Weighted clusters for the spin-1 Heisenberg model on the centred pyrochlore lattice, J = (−1, 0.2)

Spins 1 sit on the infinite centred pyrochlore lattice (an extra site inside every tetrahedron). Its 3D cell has six sites (A1 to A4, B1, B2), and A2(0,1,0) is A2 shifted by (0,1,0) cells. Each cell's 20 bonds form two symmetry classes:
class 1, J₁ = −1: A1–A2, A1–A2(0,1,0), A1–A3, A1–A3(1,0,0), A1–A4, A1–A4(0,0,−1), A2–A3, A2–A3(1,−1,0), A2–A4, A2–A4(0,−1,−1), A3–A4, A3–A4(−1,0,−1) (making a connected net)
class 2, J₂ = 0.2: A1–B1, A1–B2, A2–B1(0,−1,0), A2–B2, A3–B1(−1,0,0), A3–B2, A4–B1(0,0,1), A4–B2 (spokes, making a connected net)
H = Σ J Sᵢ·Sⱼ counts each bond once, with ħ = 1. Bound the ground-state energy per site, e.

Bounds are rounded outwards (lower ones down, upper ones up), and a tiny safety margin can shift even round values. Gaps and percentages come from the printed numbers.

Let c₁, c₂ be the means of ⟨S·S⟩ over each class. Then e = −2c₁ + (4/15)c₂. Adding angular momenta shows −c₁ ≥ −1 on a bond and 4c₂ ≥ −5 on a four-arm star (B1, A1, A2(0,1,0), A3(1,0,0), A4(0,0,−1)). Multiplying by 2 and 1/15 and summing gives e ≥ −2.3334.

Any state bounds e from above. These repeat a unit along the given cell vectors, perhaps with commuting or disjoint gates on top, so that interval arithmetic can evaluate them on the infinite lattice.
optimized unit | repeated by | e ≤
six unentangled spins | (1,0,0) (0,1,0) (0,0,1) | −2.2666
six spins with 20 commuting gates exp(−iθSᶻSᶻ), one a bond, in local axes | (1,0,0) (0,1,0) (0,0,1) | −2.2798
one 10-site and one 8-site cluster | (1,1,3) (1,0,0) (0,1,0) | −2.2750
one 10-site and one 8-site cluster joined by five 3-site gates | (1,1,3) (1,0,0) (0,1,0) | −2.2776

For Anderson's cluster bound, spread one cell's total couplings, −12 for c₁ and 1.6 for c₂, over the matching terms in a cluster, to make an operator W. Averaged over its symmetry copies, ⟨W⟩ = 6e in the ground state, so e ≥ λ/6 for its lowest eigenvalue λ. The weights can be tuned, and other terms added with weights that cancel over equivalent places, since neither changes that average. These are six of 37 clusters tried with tuned weights, each the best trade-off of bound and simplicity in its size range, except V, picked as a weaker contrast:
I, B1 with three of its four neighbours: B1, A2(0,1,0), A3(1,0,0), A4(0,0,−1)
II, B1 with its four neighbours: B1, A1, A2(0,1,0), A3(1,0,0), A4(0,0,−1)
III, a triangle with four of its ten neighbours: A1, A2, B2, A3, A4, A1(0,−1,0), A2(0,1,0)
IV, B1 with its four neighbours and three further sites: B1, A1, A2(0,1,0), A3(1,0,0), A4(0,0,−1), A2, A3, A4
V, a class-1 tetrahedron with four of its 17 neighbours: A1, A2, A3, A4, B1, B1(−1,0,0), B1(0,−1,0), B1(0,0,1)
VI, A1 with its eight neighbours: A1, B1, B2, A2, A3, A4, A2(0,1,0), A3(1,0,0), A4(0,0,−1)

The table has certified lower bounds on e, with the number of free weights in brackets. The gap is from a row's best bound to the best trial state's energy, relative to that energy's magnitude, 2.2798.
cluster | sites | bonds by class | equal weights | tuned weights | added pair terms | added four-site terms | gap | seconds
I | 4 | 3+3 | −2.3556 | none free | none free | none free | 3.3% | <0.1
II | 5 | 6+4 | −2.3334 | none free | none free | none free | 2.4% | <0.1
III | 7 | 8+4 | −2.3208 | −2.3144 (4) | −2.3143 (8) | −2.3143 (12) | 1.5% | 0.6
IV | 8 | 12+4 | −2.3208 | −2.3084 (4) | −2.3084 (8) | −2.3084 (18) | 1.3% | 1
V | 8 | 6+4 | −2.3454 | none free | none free | none free | 2.9% | 0.1
VI | 9 | 12+8 | −2.3167 | −2.3083 (2) | −2.3083 (4) | not run | 1.3% | 2
On VI, tuned weights close 23% of the gap from −2.3167 and added pair terms none. The 7 sites of III beat the 8 of V by 0.0311.

Number the sites of IV from 1 to 8. Each row's terms share its weight evenly.
for | terms | equal weight | mean in a ground state of that W | tuned weight
c₁ | 2–3, 2–4, 2–5 | −3 | 0.997 | 0.4
c₁ | 2–6, 2–7, 2–8 | −3 | 0.990 | −18.7
c₁ | 3–4, 3–5, 4–5 | −3 | 1.000 | 0.1
c₁ | 6–7, 6–8, 7–8 | −3 | 1.000 | 6.2
c₂ | 1–2 | 0.4 | −1.148 | 0.8
c₂ | 1–3, 1–4, 1–5 | 1.2 | −1.254 | 0.8
Equal weights let c₂ be −1.254 on 1–3 but −1.148 on the equivalent 1–2. Tuning gives these two terms the weights 0.27 and 0.80, and both means become −1.168 in a mixture of the tuned W's lowest states. For total Sᶻ = 3, 4, 5, 6, 7, W's lowest levels are −13.8543, −13.8543, −13.8543, −13.8514, −12.2543, and no other sector goes below the least of them. With these rounded weights, interval Cholesky factorization proves W ≥ −13.8543, so e ≥ −2.3091. The table's −2.3084 comes from a separate certificate, with the weights tuned to seven decimals.

The best lower bound is the table's entry for VI with tuned weights, whose certificate isn't printed. So −2.3083 ≤ e ≤ −2.2798, which is 0.0132 to 0.0417 below the unentangled state's −2.2666. Quantum Monte Carlo on 1296 sites at temperature 1/20 gives an uncertified −2.2828 ± 0.0006, 89% of the way from the lower bound to the upper.
uncertified mean | optimum of cluster VI | best trial state | difference × coefficient in e
c₁ | 0.9985 | 0.9951 | 0.0068
c₂ | −1.1673 | −1.0859 | 0.0217
The last column adds up to 0.0285, which is cluster VI's gap.

Retuning cluster IV, without added terms, at other values of J₂ gives these bounds, beside its uncertified means:
J₂ | e ≥ | c₁ | c₂
−0.4 | −2.5334 | 1.00 | 1.00
−0.2 | −2.2667 | 1.00 | 1.00
0 | −2.0001 | 1.00 | −0.10
0.4 | −2.6220 | 1.00 | −1.18
0.6 | −2.9388 | 0.99 | −1.19
1 | −3.5783 | 0.99 | −1.20
Used as a trial state at another J₂, the original ground state has energy e + ((4/3)c₂)(J₂ − 0.2), which can't be below that row's bound. Since e ≤ −2.2798, J₂ = 1 gives c₂ ≥ (−3.5783 + 2.2798)/(16/15) ≥ −1.218 and J₂ = 0 gives c₂ ≤ (−2.0001 + 2.2798)/(−4/15) ≤ −1.048.